Choosing moments to bound the energy of a C₁₂H₁₀ hydrocarbon with one square and one pentagon in the Hubbard model

The molecule is C₁₂H₁₀, with the SMILES C=CC1=CC(C2=CC=C2)=CC1=C. Its 12 carbons, numbered in that order, have one π orbital each, and the 13 bonds are 1–2–…–9, 10–11–12, 3–11, 5–10 and 6–9. The Hamiltonian is H = −Σ tᵢⱼhᵢⱼ + U Σ nᵢ↑nᵢ↓, where hᵢⱼ = Σσ (c†ᵢσ cⱼσ + h.c.) hops along a bond. The hopping tᵢⱼ is 1.1 on 1–2, 3–4, 5–10 and 11–12, 0.9 on 2–3, 3–11, 4–5, 5–6 and 10–11, and 1 on the other bonds, with U = 3.

E₀ is the lowest energy of this finite lattice model with 12 π electrons. Which of nine families of constraints raise a lower bound on it most?

Bounds are rounded outwards (lower ones down, upper ones up). Unless stated otherwise, gaps and percentages come from the printed numbers.

The Hückel levels are −2.343, −2.001, −1.342, −1.070, −0.606, 0 (twice), 0.414, 1.089, 1.632, 2.001 and 2.225, so 12 free electrons leave an open shell, with two in the two orbitals at 0, at a total of −14.72. With the interaction, the best determinant found, which breaks spin symmetry with |n↑ − n↓| up to 0.74, gives E₀ ≤ −7.1065, and a Lanczos vector of spin 0 over 853,776 determinants gives E₀ ≤ −8.4019. Their difference, 1.2954, serves as the correlation energy.

A ground state makes the matrix ⟨A†B⟩ positive semidefinite for A, B in any list of operators, and has ⟨A†(Σnᵢ − 12)⟩ = 0, so the least ⟨H⟩ under these conditions is a lower bound. The first list has 1, cᵢσ, nᵢ, nᵢ↑nᵢ↓, cᵢ↑cᵢ↓, the spins Sᵢ and their adjoints. Averaging over spin rotations and the symmetry (7↔9) leaves 413 unknown moments, and the bound is −14.6852. No state has the optimal moments found. They make atom 2 empty, single and double with probabilities p₀ = 0.000, p₁ = 1.000 and p₂ = 0.000, for which Cauchy–Schwarz limits √(⟨h₁₂⟩² + ⟨h₂₃⟩²) to √(8p₁)(√p₀ + √p₂) = 0.00, yet they have √(1.837² + 0.759²) = 1.99.

At atom 3 the equations of motion are
  [c₃↑, H] = −0.9c₂↑ − 1.1c₄↑ − 0.9c₁₁↑ + 3n₃↓c₃↑,
  [n₃↓c₃↑, H] = 3n₃↓c₃↑ − 0.9(n₃↓c₂↑ − S⁻₃c₂↓ + c†₂↓c₃↑c₃↓) − 1.1(n₃↓c₄↑ − S⁻₃c₄↓ + c†₄↓c₃↑c₃↓) − 0.9(n₃↓c₁₁↑ − S⁻₃c₁₁↓ + c†₁₁↓c₃↑c₃↓).
They suggest some of these nine candidates, each taken together with adjoints, spin-rotated images and i ↔ j:
- Hubbard operators: nᵢ↓cᵢ↑ on the 12 atoms
- bond hops: c†ᵢσ cⱼσ′ on the 13 bonds
- bond pairs: cᵢσ cⱼσ′ on the 13 bonds
- spin-dressed electrons: Sᶻᵢcⱼ↑ + S⁻ᵢcⱼ↓ on the 13 bonds
- charge-dressed electrons: nᵢcⱼ↑ on the 13 bonds
- exchange operators: Sᵢ·Sⱼ on the 13 bonds
- spin twists: Sᵢ×Sⱼ on the 13 bonds
- distant spin dressings: Sᶻᵢcₖ↑ + S⁻ᵢcₖ↓ on the 16 pairs i, k two bonds apart
- two-site density matrices: ρ ⪰ 0 on the 13 bonds

Each round tries every candidate left. The table gives the share of the remaining gap that it closes, and the best is kept. A row ends when its family is kept, and too large means over 3500 moments. Nothing tried in round 4 reaches 2%, so we stop there. Figures for sets whose bounds aren't printed use unrounded values.

candidate | round 1 | round 2 | round 3 | round 4
Hubbard operators | 85%
bond hops | 72% | 1% | 13% | 1%
bond pairs | 48% | 0% | 0% | 0%
spin-dressed electrons | 0% | 64%
charge-dressed electrons | 58% | 14% | 7% | too large
exchange operators | 0% | 0% | 0% | 0%
spin twists | 0% | 0% | 15% | 1%
distant spin dressings | 0% | 49% | 56%
two-site density matrices | 36% | 0% | 0.1% | 0.3%

round | added | moments | largest block | seconds for the kept set | E₀ ≥ | gap/correlation energy
1 | Hubbard operators | 580 | 22 | 0.2 | −9.3588 | 74%
2 | spin-dressed electrons | 1200 | 44 | 1.2 | −8.7504 | 27%
3 | distant spin dressings | 2540 | 73 | 9.6 | −8.5556 | 12%

The spin-dressed electrons work together with the Hubbard operators: they raise the bound by under 0.001 in round 1, but by 0.6084 in round 2. Once the Hubbard operators are in, the gain from bond hops falls from 4.539 to 0.009. Leaving one family out of the final set multiplies its gap by 41 (Hubbard operators), 3.2 (spin-dressed electrons) and 2.3 (distant spin dressings).

Here are some uncertified moments of the optima found, beside the symmetry-averaged trial state's. Spin correlations are left out where the energy needn't fix them yet.

moment | round 1 | round 2 | round 3 | trial state
⟨n₁⟩ | 1.001 | 1.003 | 1.003 | 1.003
⟨n₂⟩ | 0.994 | 1.003 | 1.001 | 1.001
⟨n₃⟩ | 1.006 | 1.016 | 1.015 | 1.016
⟨n₄⟩ | 1.003 | 1.009 | 1.010 | 1.009
⟨n₅⟩ | 1.003 | 1.009 | 1.008 | 1.007
⟨n₆⟩ | 0.994 | 0.993 | 0.998 | 0.998
⟨n₇⟩ | 1.001 | 0.996 | 0.996 | 1.000
⟨n₁↑n₁↓⟩ | 0.095 | 0.106 | 0.111 | 0.114
⟨n₂↑n₂↓⟩ | 0.120 | 0.130 | 0.130 | 0.130
⟨n₃↑n₃↓⟩ | 0.126 | 0.147 | 0.151 | 0.155
⟨n₄↑n₄↓⟩ | 0.105 | 0.127 | 0.133 | 0.138
⟨n₅↑n₅↓⟩ | 0.133 | 0.146 | 0.150 | 0.154
⟨n₆↑n₆↓⟩ | 0.100 | 0.110 | 0.121 | 0.118
⟨n₇↑n₇↓⟩ | 0.079 | 0.086 | 0.093 | 0.092
⟨h₁₂⟩ | 1.490 | 1.522 | 1.541 | 1.573
⟨h₂₃⟩ | 0.803 | 0.724 | 0.680 | 0.621
⟨h₃₄⟩ | 1.237 | 1.350 | 1.399 | 1.459
⟨h₃,₁₁⟩ | 0.716 | 0.642 | 0.601 | 0.554
⟨h₄₅⟩ | 0.838 | 0.735 | 0.689 | 0.610
⟨h₅₆⟩ | 0.847 | 0.843 | 0.817 | 0.721
⟨h₅,₁₀⟩ | 1.179 | 1.236 | 1.282 | 1.383
⟨S₁·S₂⟩ | – | −0.509 | −0.506 | −0.522
⟨S₂·S₃⟩ | – | −0.168 | −0.112 | −0.087
⟨S₃·S₄⟩ | – | −0.408 | −0.414 | −0.429
⟨S₃·S₁₁⟩ | – | −0.116 | −0.068 | −0.055
⟨S₄·S₅⟩ | – | −0.149 | −0.108 | −0.072
⟨S₅·S₆⟩ | – | −0.230 | −0.169 | −0.131

With the multipliers checked in interval arithmetic, the families kept give −8.5556 ≤ E₀ ≤ −8.4019. For other values of U, here is the bracket with the first list and Hubbard operators, and the share of it that one more family closes.

U | 1 | 2 | 4 | 8 | 16
E₀ ≤ | −12.154 | −10.061 | −7.109 | −4.204 | −2.228
E₀ ≥ | −12.490 | −10.745 | −8.240 | −5.398 | −3.051
bond hops | 0% | 0.4% | 1% | 1% | 1%
bond pairs | 0% | 0% | 0% | 0% | 0%
spin-dressed electrons | 64% | 64% | 64% | 66% | 70%
charge-dressed electrons | 9% | 12% | 15% | 18% | 17%
exchange operators | 0% | 0% | 0% | 0% | 0%
spin twists | 0% | 0% | 0% | 0% | 0%
distant spin dressings | 61% | 54% | 44% | 29% | 15%
two-site density matrices | 0% | 0% | 0% | 0% | 0%